Quantum free energy of scalar vibrations on the Lieb lattice with two types of bond at T = 1/8

The infinite Lieb lattice has sites A, B and C in each cell (r₁,r₂). With a bare letter meaning cell 0, the bonds of type 1 are the translates of A–B and A–B(−1,0); those of type 2 are the translates of A–C and A–C(0,−1). Each site has one displacement u, with mass 1 on A, C and 2 on B. Bonds have energy ½κ(u − u′)², with κ = 1 on type 1 and 2 on type 2. With ħ and Boltzmann's constant 1, bound W, the excess of the quantum over the classical free energy per mode.

Bounds are rounded outwards (lower ones down, upper ones up), and the gaps between them come from the printed numbers.

W is the mean of g = T ln(sinh y/y), y = 4√x, over the eigenvalues x = ω² of D, the matrix of force constants with each row divided by the mass of its site. As a sum of T ln(1 + x/ν²) over Matsubara frequencies ν, g(x) has derivatives of alternating sign. The absolute entries of D map the site weights (4, 1, 3) to (38, 5, 28), at most 19/2 times as much, so x ≤ 19/2.

Site A has two springs of 2 to mass 1 and two springs of 1 to mass 2, so Dᵢᵢ = 6 and (D²)ᵢᵢ = 6² + 2×4 + 2×1/2 = 45.
Site B has two springs of 1 to mass 1, so Dᵢᵢ = 1 and (D²)ᵢᵢ = 1² + 2×1/2 = 2.
Site C has two springs of 2 to mass 1, so Dᵢᵢ = 4 and (D²)ᵢᵢ = 4² + 2×4 = 24.

For k = 0, 1, …, the moments mₖ = ⟨xᵏ⟩ begin 1, 11/3, 71/3, 542/3, 4384/3, 72857/6, 615199/6, 5253473/6. The means of (19/2 − x)xᵏ begin 35/6, 67/6, 265/6, 255, 10439/6, 51295/4.

A Gauss, Radau or Lobatto rule replaces the spectrum by a few weighted nodes with the same moments up to order K, fixing none, one or both ends of x's range as nodes. The others are the roots of a polynomial that is orthogonal under the weight which vanishes at those ends. The rule integrates a Hermite interpolant of g, whose remainder has one sign, so rules with a node at 0 give lower bounds and the others upper bounds.
K = 1: Lobatto gives (35/57) g(0) + (22/57) g(19/2), so W ≥ 0.440.
   Gauss gives g(11/3), so W ≤ 0.617.
K = 2: Radau gives (92/213) g(0) + (121/213) g(71/11), so W ≥ 0.507.
   Radau gives 0.7690 g(67/35) + (368/1593) g(19/2) ≈ 0.3009 + 0.2635, so W ≤ 0.565.
K = 3: Lobatto gives 0.3168 g(0) + 0.5092 g(265/67) + 0.1740 g(19/2) ≈ 0 + 0.330 + 0.198, so W ≥ 0.528.
   Gauss, from the roots of 92x² − 845x + 921, gives 0.63906 g(1.2638) + 0.3609 g(7.921) ≈ 0.1837 + 0.3674, so W ≤ 0.552.
K = 4: Radau, from the roots of 921x² − 9742x + 17500, gives 0.2044 g(0) + 0.48819 g(2.2937) + 0.307451 g(8.28389) ≈ 0 + 0.21746 + 0.32191, so W ≥ 0.5393.
   Radau, from the roots of 4786x² − 35795x + 32285, gives 0.579276 g(1.0491) + 0.305516 g(6.430) + 0.11521 g(19/2) ≈ 0.14434 + 0.27241 + 0.13139, so W ≤ 0.5482.
K = 5: Lobatto, from the roots of 32285x² − 293963x + 425435, gives 0.1546 g(0) + 0.4894 g(1.805) + 0.27208 g(7.3002) + 0.08391 g(19/2) ≈ 0 + 0.1835 + 0.2630 + 0.0957, so W ≥ 0.5422.
   Gauss, from the roots of 21458x³ − 292248x² + 1007245x − 653441, gives 0.49732 g(0.8415) + 0.24285 g(4.237) + 0.25983 g(8.541) ≈ 0.1042 + 0.1649 + 0.2773, so W ≤ 0.5464.
K = 6: Radau, from the roots of 1306882x³ − 20530770x² + 90239761x − 91701489, gives 0.1157 g(0) + 0.4752 g(1.451) + 0.1853 g(5.559) + 0.2238 g(8.700) ≈ 0 + 0.1516 + 0.1504 + 0.2416, so W ≥ 0.5436.
   Radau, from the roots of 102746x³ − 1204900x² + 3368595x − 1817107, gives 0.43001 g(0.70781) + 0.25913 g(3.1924) + 0.24990 g(7.8268) + 0.06096 g(19/2) ≈ 0.07834 + 0.14534 + 0.25247 + 0.06952, so W ≤ 0.5457.

Gaps are relative to the last row's midpoint, W ≈ 0.545, and some odd K are skipped.
K | W ≥ | W ≤ | gap/W
6 | 0.5436 | 0.5457 | 0.39%
7 | 0.5443 | 0.5454 | 0.20%
8 | 0.54475 | 0.54522 | 0.086%
10 | 0.54493 | 0.54507 | 0.026%
12 | 0.544991 | 0.545031 | 0.0073%
14 | 0.545002 | 0.545015 | 0.0024%
16 | 0.5450080 | 0.5450116 | 0.00066%
18 | 0.5450091 | 0.5450103 | 0.00022%
20 | 0.54500964 | 0.54501001 | 6.8×10⁻⁵%
These rules and 20 exact moments took 0.2 s. The Wigner–Kirkwood series begins 11/9 − 568/135 + 277504/8505 − 4489216/14175 ≈ −287.1, with growing terms. At K = 8, knowing only x ≤ 19 gives W ≤ 0.54529, and having no ceiling W ≤ 0.54533, which multiply the gap by 1.1 and 1.2.

Doubling the mass of every C changes the moments to 1, 3, 17, 114, 2384/3, …, and K = 20 then gives 0.46944161 ≤ W′ ≤ 0.46944166. The reduced isotopic partition-function ratio r per C has ln r = 3(W − W′)/T, so 1.813631 ≤ ln r ≤ 1.813642, where Bigeleisen and Mayer's first-order formula gives 5.33.